Gap of a deformed AKLT model on a decorated cubic lattice

Put a spin 3 on each vertex of degree 6 of the cubic lattice (the hubs), and 4 spins 1 along each edge. Ω is the valence-bond state with one spin-½ singlet on each bond, and with its amplitudes multiplied by √6/2 for each spin 1 in the state Sᶻ = 0. H sums, over neighbouring pairs, the projector on their states that never occur in Ω, which is its unique ground state. Bound the gap Δ on all large tori.

All bounds and ranges are rounded outwards (lower limits down, upper ones up). The percentage width comes from the printed bounds.

A star is a hub with ℓ sites on each leg. Its zero-energy states are labelled by a free spin ½ at the end of each leg. Their Gram matrix is the hub's symmetrizer, with each site multiplying its leg's σᶻ by −1/7 and σˣ, σʸ by −3/7. Normalized to mean 1, it has the eigenvalues
ℓ = 1: 0.6665 (×5), 0.7663 (×18), 0.8433 (×9), 1.661 (×2), 2.081 (×2), 2.237 (×1), and others in between
ℓ = 2: 0.9339 (×5), 0.9555 (×18), 0.9765 (×9), 1.113 (×2), 1.183 (×2), 1.207 (×1), and others in between

Neighbouring stars share 2ℓ − 4 sites. Let δ be the cosine of the least nonzero angle between their zero-energy spaces, which such Gram matrices determine. The projectors P on the stars' excited states obey {P,P′} ≥ −δ(P + P′), and other pairs commute. So ΣP has a gap of at least 1 − 6δ:
ℓ | shared sites b | (3/7)ᵇ, for comparison | δ ≤ | 1 − 6δ ≥ | seconds, including any work on the star's gap below
3 | 2 | 0.184 | 0.184 | −0.104 | 16
4 | 4 | 0.0337 | 0.0338 | 0.797 | 22

The star with ℓ = 1 can be diagonalized. Its lowest sectors:
Sᶻ | states | zero modes | next level ≥
0 | 673 | 20 | 0.0308
1 | 644 | 15 | 0.0339
2 | 560 | 6 | 0.0454
3 | 435 | 1 | 0.0754
4 | 294 | 0 | 0.1525
5 | 168 | 0 | 0.588
Longer legs are glued on one at a time, each sharing one site with the star. Parts with gaps e and e′, whose zero-energy spaces meet at cosine d, have a joint gap of at least [e + e′ − √((e − e′)² + 4ee′d²)]/2. A star's terms add up to at least eP, and no bond lies in more than two stars, so H ≥ (e/2)ΣP.
For ℓ = 4, a leg has e′ ≥ 0.391. The steps have d ≤ 0.516, 0.506, 0.495, 0.476, 0.45, 0.432 and leave e ≥ 0.0221, 0.0161, 0.012, 0.00921, 0.0073, 0.00591. So Δ ≥ 0.00591 × 0.797/2 ≥ 0.00235.

Upper bound. Act on Ω with Σ(−1)ⁱuᵢOᵢ over the spins 1 of one edge, which by symmetry gives a state orthogonal to it. On that edge and its two hubs, Ω is an unknown mixture within 36 zero-energy states, so the trial energy lies between the extreme eigenvalues of a problem of that size:
O | u | trial energy
Sᶻ | 1, 1, 1, 1 | 0.545 to 0.673
Sᶻ | 5, −4, 4, −5 | 0.234 to 0.781
S⁺ | 1, 1, 1, 1 | 0.282 to 0.408
S⁺ | 5, 4, 4, 5 | 0.277 to 0.411

So the model is gapped, with 0.00235 ≤ Δ ≤ 0.408, a width of 99% of the upper bound.